Dicke model of 20 qubits with a diamagnetic term and a direct dipole coupling

N = 20 qubits with Pauli matrices X, Y, Z couple to an untruncated mode through q = a + a† and y = ΣXᵢ/√N. In units of a's quantum,
H = a†a + 0.25ΣZᵢ + 0.1q² + 0.6qy + 0.5y².
Enclose the ground energy E over all spin sectors, and ⟨q²⟩.

Bounds are rounded outwards (lower ones down, upper ones up), and product states' energies are rounded up. Gaps come from the printed numbers.

With |A|² = A†A, a†a = |a − a†|²/4 + q²/4 − 1/2, so the commuting coordinates x = (q, y) have the potential xᵀKx/4, with K = [1.4, 1.2; 1.2, 2]. The qubits' splitting is Δ = 0.5. If their total spin were an oscillator (Holstein–Primakoff), the squared frequencies would be the eigenvalues of diag(1, 0.5)(K + diag(0, 0.5)), so z² − 2.65z + 1.03 = 0 and z ≈ 0.473, 2.18. The unrounded roots estimate E as (Σ√z − 1.5)/2 − 5 ≈ −4.6684. A product state with ⟨X⟩ = 0, and each mode in its best Gaussian state, gives E ≤ −4.4083. Ritz's method on 1701 permutation-symmetric states about it gives E ≤ −4.6677, a gain of C ≈ 0.259.

From below, subtract |A|²/4 for one operator A on each mode and each qubit, as if the ground state were a Gaussian in x.
For a: A = (a − a†) + 1.11q + 0.57y. Its commutator leaves (1.11 − 1)/2 = 0.055.
For a qubit: A = −icY + 0.68(X − y/√20) + (0.39q + 1.46y)/√20. Its own X has the weight 0.68 + (1.46 − 0.68)/20 = 0.719, so c = 0.5/0.719 ≈ 0.69541 makes the commutator supply 0.25Z. In the sum over the group, Σ(X − y/√N)² = N − y² and its cross terms cancel, so the group costs 20(c² + 0.68²)/4 ≤ 4.73.
Let W's rows be the linear forms in x that end each A. What is left of K is
K + diag(0, 0.68²) − WᵀW = [0.0158, −0.0021; −0.0021, 0.0059].
That is positive semidefinite, with the nonzero pivots 0.016, 0.0056, so E ≥ 0.055 − 4.73 = −4.675.

With more digits, and with parts of W left out:
restriction | lower bound | gap/C | time
no x in the mode's A (adiabatic) | −5.192 | 2.0 | 10 ms
W diagonal | −5.061 | 1.5 | 10 ms
no q in the qubits' A | −4.729 | 0.24 | 10 ms
no y in the mode's A | −4.741 | 0.28 | 10 ms
no restriction | −4.6691 | 0.0054 | 10 ms
The oscillator estimate lies inside the enclosure.

Re-optimized squares give H + 0.05q² ≥ −4.6201 and H − 0.05q² ≥ −4.7242. Subtracting E ≤ −4.6677 and dividing shows 0.952 ≤ ⟨q²⟩ ≤ 1.13 in the ground state, where a's vacuum has 1.

With one thing changed, and C taken afresh in each row:
change | product state's ⟨X⟩ | its energy | oscillator estimate | E | gap/C
mode–qubit couplings × 0.25 | 0 | −4.4083 | −4.6031 | [−4.6035, −4.6019] | 0.0083
× 0.5 | 0 | −4.4083 | −4.6147 | [−4.6151, −4.6135] | 0.0078
× 0.75 | 0 | −4.4083 | −4.6354 | [−4.6359, −4.6344] | 0.0066
× 1.5 | 0 | −4.4083 | −4.8320 | [−4.8369, −4.8331] | 0.0089
× 2 | 0.974 | −11.044 | unstable | [−11.128, −11.064] | 3.2
each N × 4 | 0 | −19.40839 | −19.66836 | [−19.66854, −19.66820] | 0.0013
each N × 20 | 0 | −99.408392 | −99.668360 | [−99.668396, −99.668329] | 2.6e-4